Ground-state conditions on ⟨X⟩ for the mixed-field Ising model on a 1/2-depleted body-centred cubic lattice, J = (−0.2, 0.8, 1), g = 2.5, h = 3.5

Spins 1/2 with Pauli matrices X, Y, Z sit on an infinite body-centred cubic lattice with 1/2 of its sites removed. Its 3D cell has four sites (A1 to A4), and A4(0,0,−1) is A4 shifted by (0,0,−1) cells. Each cell's eight bonds form three symmetry classes:
class 1, J₁ = −0.2: A1–A4, A2–A3 (making dimers)
class 2, J₂ = 0.8: A1–A4(0,0,−1), A2–A3(0,−1,0) (making dimers)
class 3, J₃ = 1: A1–A2, A1–A2(1,0,0), A3–A4, A3–A4(−1,0,0) (making chains)
H = Σ J ZᵢZⱼ − h Σ Xᵢ − g Σ Zᵢ counts each bond once, with g = 2.5 and h = 3.5. Bound x, the mean of ⟨X⟩ over the sites, from both sides, for every periodic state that has the least energy per site, e.

Bounds and ranges are rounded outwards (lower ends down, upper ends up). Widths and percentages come from the printed numbers.

Let z₁, z₂, z₃ be the means of ⟨ZZ⟩ over each class, x that of ⟨X⟩ over the sites and m that of ⟨Z⟩ over the sites. Then e = −0.1 z₁ + 0.4 z₂ + z₃ − 3.5 x − 2.5 m. A ground state is stationary, ⟨[H, O]⟩ = 0 for any local O. It is also stable, ⟨P†[H, P]⟩ ≥ 0, as no local operator P can lower its energy (Bratteli–Kishimoto–Robinson). Both conditions are linear in the state, so they survive averaging over symmetries.

Call A1 site 0 and its neighbours A4, A4(0,0,−1), A2, A2(1,0,0) sites 1 to 4. Then
  [H, Z₀]/2i = 3.5 Y₀
  [H, Y₀]/2i = 2.5 X₀ − 3.5 Z₀ + 0.2 X₀Z₁ − 0.8 X₀Z₂ − X₀Z₃ − X₀Z₄
For P = aZ₀ + ibY₀, stability reads a²(3.5 x) + 2ab(3.5) + b²(2.5 m + 3.5 x + 0.2 z₁ − 0.8 z₂ − 2z₃) ≥ 0 for all real a and b. In particular a = ±b gives 7x + 2.5 m + 0.2 z₁ − 0.8 z₂ − 2z₃ + 7 ≥ 0 and 7x + 2.5 m + 0.2 z₁ − 0.8 z₂ − 2z₃ − 7 ≥ 0.
Stationarity of Y₀Z₁, with equivalent strings merged, is
  0.2 x + 2.5 ⟨X₀Z₁⟩ + 3.5 ⟨Y₀Y₁⟩ − 3.5 z₁ − 0.8 ⟨X₀Z₁Z₂⟩ − 2⟨X₀Z₁Z₃⟩ = 0.

Any state bounds e from above. These repeat a unit along the given cell vectors, perhaps with commuting or disjoint gates on top, so that interval arithmetic can evaluate them on the infinite lattice.
optimized unit | repeated by | e ≤
four unentangled spins | (1,0,0) (0,1,0) (0,0,1) | −4.0001
four spins with 8 commuting gates exp(−iθSᶻSᶻ), one a bond, in local axes | (1,0,0) (0,1,0) (0,0,1) | −4.0608
one 16-site cluster | (1,1,−1) (1,0,1) (1,−1,−1) | −4.0482
one 16-site cluster joined by four 4-site gates | (1,1,−1) (1,0,1) (1,−1,−1) | −4.0618

The matrix ⟨P†Q⟩ over any list of operators is positive semidefinite in every state. A ground state averaged over symmetries keeps its energy, so entries can be equated under translations and 8 point operations, and many vanish or coincide by spin symmetries and time reversal. Optimizing over the remaining entries, or moments, is a semidefinite program, whose dual certificate is verified in interval arithmetic. The list is centred on A1, with 1 included, and reach is the sum of an operator's sites' distances from the centre, in bonds. This positivity uses X, Y, Z to reach 2 (45); H's own bond strings to reach 5 (44); other Pauli strings on bonds to reach 1 (32). Stability uses X, Y, Z to reach 1 (15); bond strings to reach 1 (36). The equations come from those short products O of two listed operators whose commutator needs no new moment. Each row minimizes and maximizes x, and also e where no trial energy is assumed.
row | constraints | moments | equations | x | width, of the possible 2 | e | seconds for x
1 | positivity, and e at most the unentangled state's | 959 | 0 | 0.840 to 0.961 | 6.1% | ≥ −4.0637 | 2
2 | positivity, and e at most the best trial state's | 959 | 0 | 0.900 to 0.921 | 1.1% | ≥ −4.0637 | 1
3 | positivity and stationarity, with no trial state | 959 | 41 | −0.616 to 0.912 | 76% | −4.0636 to 4.9416 | 1
4 | row 3, and stability for P on one site | 959 | 41 | 0.886 to 0.912 | 1.3% | −4.0636 to −3.9990 | 1
5 | row 3, and stability for sums of one-site operators | 959 | 41 | 0.908 to 0.912 | 0.20% | −4.0636 to −4.0583 | 1
6 | row 5, with bond strings in those sums | 1182 | 81 | 0.910 to 0.912 | 0.10% | −4.0636 to −4.0618 | 4
7 | row 6 without stationarity | 1182 | 0 | 0.909 to 0.913 | 0.20% | −4.0637 to −4.0616 | 2
8 | row 6, and e at most the best trial state's | 1182 | 81 | 0.910 to 0.912 | 0.10% | ≥ −4.0636 | 3
9 | row 8 with longer lists | 3278 | 96 | 0.911 to 0.912 | 0.050% | ≥ −4.0634 | 34

Row 9 takes products of spins two steps apart to reach 2 (144) for positivity. The trial energy alone (row 2) leaves a window of 0.021, stability and stationarity alone (row 6) leave 0.002, and together (row 8) they leave 0.002.

The rows' certificates aren't printed. Row 9 gives the best lower bound on e, and a trial state the best upper one. So −4.0634 ≤ e ≤ −4.0618. Diagonalizing 16 sites with periods (1,1,−1) (1,−1,1) (0,1,1) gives an uncertified −4.0648, which the lower bound rules out for the infinite lattice.
The result is 0.911 ≤ x ≤ 0.912, from row 9. The unentangled state has 0.921, which is ruled out, and the best trial state has 0.912. Row 8 also bounds other symmetry-averaged means:
mean | proved range
z₁ | 0.153 to 0.164
z₂ | 0.054 to 0.062
z₃ | 0.037 to 0.044
ZZ on A1–A3 (2 steps apart) | 0.118 to 0.139
ZZ on A1–A1(1,0,0) (2 steps apart) | 0.143 to 0.162
ZZ on A1–A2(0,1,0) (3 steps apart) | 0.113 to 0.164

At other fields, row 6 needs no trial state to give:
h | x | e | width of e's range, relative to its lower end
0.5 | 0.447 to 0.698 | −1.6315 to −1.5273 | 6.4%
1.5 | 0.785 to 0.819 | −2.3255 to −2.3106 | 0.64%
2.5 | 0.872 to 0.878 | −3.1693 to −3.1650 | 0.14%
4.5 | 0.933 to 0.934 | −4.9866 to −4.9857 | 0.018%
5.5 | 0.948 to 0.949 | −5.9279 to −5.9274 | 0.0084%
7.5 | 0.966 to 0.967 | −7.8444 to −7.8441 | 0.0038%